A one-dimensional cluster ABC with contact forces

The real line holds one particle A of mass 1, one particle B of mass 1 and one particle C of mass 9. H = Σpᵢ²/2mᵢ + Σgᵢⱼδ(xᵢ − xⱼ) over three pairs (ħ = 1), where g(AB) = −1, g(AC) = −2 and g(BC) = −1. Is ABC stable, and where is the bottom E of its spectrum?

Decimal bounds, including those on the margin of stability, are rounded outwards (lower ones down, upper ones up). Percentages come from the printed bounds.

A pair of reduced mass μ has the cusp exp(−κ|x|), with κ = −μg: κ(AB) = 1 × 1/2 = 1/2, κ(AC) = 2 × 9/10 = 9/5 and κ(BC) = 1 × 9/10 = 9/10. So AB is bound at −½ × 1/2 × 1 = −1/4, AC is bound at −½ × 9/5 × 2 = −9/5 and BC is bound at −½ × 9/10 × 1 = −9/20.

Hall–Post: the internal kinetic energy is the sum of the pairs' relative ones with weights (mᵢ + mⱼ)/11, and each weight divides that pair's energy. That gives E ≥ −(1/4)/(2/11) − (9/5)/(10/11) − (9/20)/(10/11) = −77/20 = −3.8500.

Barta: E is at least the least Hψ/ψ of any positive ψ. The product ψ of the three cusps cancels every δ, and decays in each gap at the rate a = Σκ of the pairs spanning it. With vᵢ = −∂ᵢ ln ψ/mᵢ, the three orderings up to reflection have
ordering | a | v | Hψ/ψ = −Σ½mv² | probability
ABC | 23/10, 27/10 | −23/10, −2/5, 3/10 | −529/200 − 2/25 − 81/200 = −313/100 | 7/32
ACB | 23/10, 7/5 | −23/10, 1/10, 7/5 | −529/200 − 9/200 − 49/50 = −367/100 | 27/64
BAC | 7/5, 27/10 | −7/5, −13/10, 3/10 | −49/50 − 169/200 − 81/200 = −223/100 | 23/64
The least value, in ACB, proves E ≥ −367/100 = −3.6700. The probabilities go as 1/Πa, and averaging gives E ≤ −971/320 ≤ −3.0343.

The v need not be a gradient. Squaring ∂ᵢ + mᵢvᵢ proves E ≥ −max Σ½mv² whenever the separation speeds of two neighbours, before and after their exchange, add up to at least −2g: 2 for AB, 4 for AC and 2 for BC. The optimum rounds to this, with v reversed and negated in mirror images.
ordering | v | Σ½mv²
ABC | −2.27, −0.46, 0.3 | 3.08725
ACB | −2.08, 0.08, 1.32 | 3.0632
BAC | −1.68, −1.49, 0.35 | 3.0725
In ACB, for instance, AC has 2.16 + 1.84 = 4 with CAB and CB has 1.24 + 0.76 = 2 with ABC. Hence E ≥ −3.08725.

For an upper bound, let the rate in a gap depend freely on the two groups that it separates: a = 2.2 for A–BC, 1.4 for B–AC and 2.8 for C–AB.
ordering | probability, rounded to sum to 1 | v | Σ½mv² | contacts Σga
ABC | 0.2187 | −2.2, −0.6, 14/45 | 3.036 | −2.2 − 2.8 = −5
ACB | 0.4375 | −2.2, 4/45, 1.4 | 3.436 | −4.4 − 1.4 = −5.8
BAC | 0.3438 | −1.4, −1.4, 14/45 | 2.396 | −1.4 − 5.6 = −7
The unrounded entries give E ≤ −3.0469, and sums of 3, 8 and 24 such functions give −3.0515, −3.0562 and −3.0570 (0.58 s).

Against E ≤ −3.0570, relative gaps are 26% for Hall–Post, 20% for Barta and 0.47% for the unrounded v, whose bound is −3.0715 (9 ms). Uncertified, the optimum's multipliers (and the trial state) give probability 0.466 (0.450) to ACB, 0.306 (0.327) to BAC and 0.228 (0.223) to ABC, while ⟨δ⟩ is 1.03 (1.00) for AB, 1.94 (1.93) for AC and 1.24 (1.25) for BC.

Thresholds are −9/5 for B + AC, −9/20 for A + BC and −1/4 for C + AB. So ABC is stable, by at least 1.2570 and at most 1.2715, against B + AC.